An electron in a plane with charges 2 and −3 at a separation of 0.5: finding a lower bound with a short, complete proof

An electron moves in the xz plane around two fixed point charges on the z axis: A, of charge 2, at z = −0.25, and B, of charge −3, at z = 0.25. Its distances are a from A and b from B. E is the ground-state energy. In atomic units, without the constant Coulomb energy between A and B,
  H = −∇²/2 + V, with V = 3/b − 2/a.
A large variational calculation gives E ≈ −2.16070 (computed), and the continuum starts at 0. The task is to prove a lower bound without a basis set.

The configurations are |a − b| ≤ 0.5 ≤ a + b. Let c = (a² + b² − 0.25)/(2ab), the cosine of the angle between the directions to A and B. The lowest state is unique and has no nodes, so it is a function of a and b. With Δ = ∇²,
  |∇a|² = 1, |∇b|² = 1, ∇a·∇b = c, Δa = 1/a, Δb = 1/b.

The local energy of φ = exp(−S) is
  W = Hφ/φ = V + ΔS/2 − |∇S|²/2.
For any state ψ of this form, integration by parts gives ⟨ψ|H − W|ψ⟩ = ∫|∇ψ − ψ∇φ/φ|²/2 ≥ 0, so E ≥ inf W (Barta's inequality). Here S must be finite inside the region. It may have cusps, but no kink across a line, which would add a delta function to W. To be checked by hand, the proof must be short, so allow at most 30 terms in the numerator of W minus a constant, as one fraction in a and b. Limits are for ε → 0⁺. Proved bounds are rounded outwards.

A beam search adds simple terms to S one at a time, within that limit, with constants sized from the variational calculation. At each step it keeps up to three forms of S, judged by their gap to the computed E and the length of the numerator, and in all it tries about 80. The steps below retrace the start of the winning form, and show in hindsight that all but the last fall short of the final bound. Each new term is compared with others that are picked afterwards, from those that do clearly worse, or from the best few of those that are too long for the search.

Start with S = αa + βb, for which
  W = (α − 4)/(2a) + (β + 6)/(2b) − α²/2 − β²/2 − αβc.
A search over simple configurations finds a few that bound inf W from above.
  At a = ε, b = 0.5 + ε (at A), εW tends to C₁ = α/2 − 2, which must not be negative.
  At a = 1/ε + 0.5, b = 1/ε (far away, on the axis, on the side of B), W tends to W₁ = −α²/2 − αβ − β²/2.
  At a = 0.1, b = 0.4 (between A and B, on the side of A), W is W₂ = −α²/2 + αβ − β²/2 + 5α + 5β/4 − 25/2.
So inf W ≤ 2W₁/3 + W₂/3 + 4C₁ = −α²/2 − αβ/3 − β²/2 + 11α/3 + 5β/12 − 73/6 = −3901/768 − (3α + β − 11)²/18 − (32β + 29)²/2304. Whatever the coefficients, that is at most −5.

Some candidates for a term γf, with all the coefficients optimized (computed):
  f | terms in the numerator | best γ | inf W
  (a − b)⁶ | 56 | 0.43 | −5.2
  ln(1 + a + b) | 15 | 1.1 | −2.8
  ab | 12 | no gain (meaning under about 1% of what is left to gain)
  ln(0.3 + b) | 12 | 1.1 | −3.3
  a² | 10 | no gain
Another candidate within the limit, a/(1 + b), does better at this step. But the winning form has f = ln(1 + a + b), for which Δf = 1/(a(1 + a + b)) + 1/(b(1 + a + b)) − 2(1 + c)/(1 + a + b)², so that S = αa + βb + γ ln(1 + a + b).
The winning form has one more term, ln(1 − a + b), which raises inf W to about −2.222 (computed). But no short proof is found beyond this step, so stop here.
This step's optimum has α ≈ 3.31, β ≈ −1.12 and γ ≈ 1.15. To leave room to round the coefficients, aim for E ≥ −2.9. The best bound proved along the way is E ≥ −2.25, with S = 19a/10 + b/20 + 23 ln(1 + a + b)/20 − 2 ln(1 − a + b), but its proof is not short enough to check by hand.

Round the coefficients to fractions one at a time, optimizing the rest again. Repeat with larger denominators, and keep the shortest proof found. With S = 10a/3 − 6b/5 + 6 ln(1 + a + b)/5,
  ∂S/∂a = 10/3 + 6/(5(1 + a + b)) = 2(34 + 25a + 25b)/(15(1 + a + b))
  ∂S/∂b = 6/(5(1 + a + b)) − 6/5 = −6(a + b)/(5(1 + a + b))
  ΔS = 10/(3a) − 6/(5b) + 6/(5a(1 + a + b)) + 6/(5b(1 + a + b)) − 12(1 + c)/(5(1 + a + b)²)
Multiply W + 2.9 by D = 900ab(1 + a + b)², which is positive, one part at a time:
  D(V + 2.9) = 2700a − 1800b + 5400a² + 4410ab − 3600b² + 2700a³ + 8820a²b + 4320ab² − 1800b³ + 2610a³b + 5220a²b² + 2610ab³
  DΔS/2 = 135 + 2040b − 1080a² + 1920ab + 3000b² − 540a³ + 420a²b + 2460ab² + 1500b³
  D|∇S|²/2 = 8ab(34 + 25a + 25b)² − 18(34 + 25a + 25b)(a + b)(−1 + 4a² + 4b²) + 648ab(a + b)²
    = 612a + 612b + 450a² + 10148ab + 450b² − 2448a³ + 11152a²b + 11152ab² − 2448b³ − 1800a⁴ + 2048a³b + 7696a²b² + 2048ab³ − 1800b⁴
  N = D(W + 2.9) = 135 + 2088a − 372b + 3870a² − 3818ab − 1050b² + 4608a³ − 1912a²b − 4372ab² + 2148b³ + 1800a⁴ + 562a³b − 2476a²b² + 562ab³ + 1800b⁴
Put a = v/2 + w and b = 1/2 − v/2 + w, with 0 ≤ v ≤ 1 and w ≥ 0. Then
  N = 67.5 − 966.375v + 245.25w + 3733.875v² − 2577vw − 601.5w² + 9957v²w − 1718vw² + 2720w³ + 6638v²w² + 2248w⁴
Rounding each coefficient down gives N ≥ Q, where
  Q = 67 − 970v + 240w + 3700v² − 2600vw − 610w² + 9900v²w − 1800vw² + 2700w³ + 6600v²w² + 2200w⁴
    = 10w(1 − 7v)²(19 + 13w) + 49(2 − 15v)²/3 + w(1 − 8w)²(50 + 33w) + 5/3 + 10v + 25v² + 60vw + 27w² + 590v²w + 20vw² + 28w³ + 230v²w² + 88w⁴
In the final forms, every term is a product of squares and of factors that are nonnegative in the allowed ranges, so W ≥ −2.9 everywhere, and E ≥ −2.9.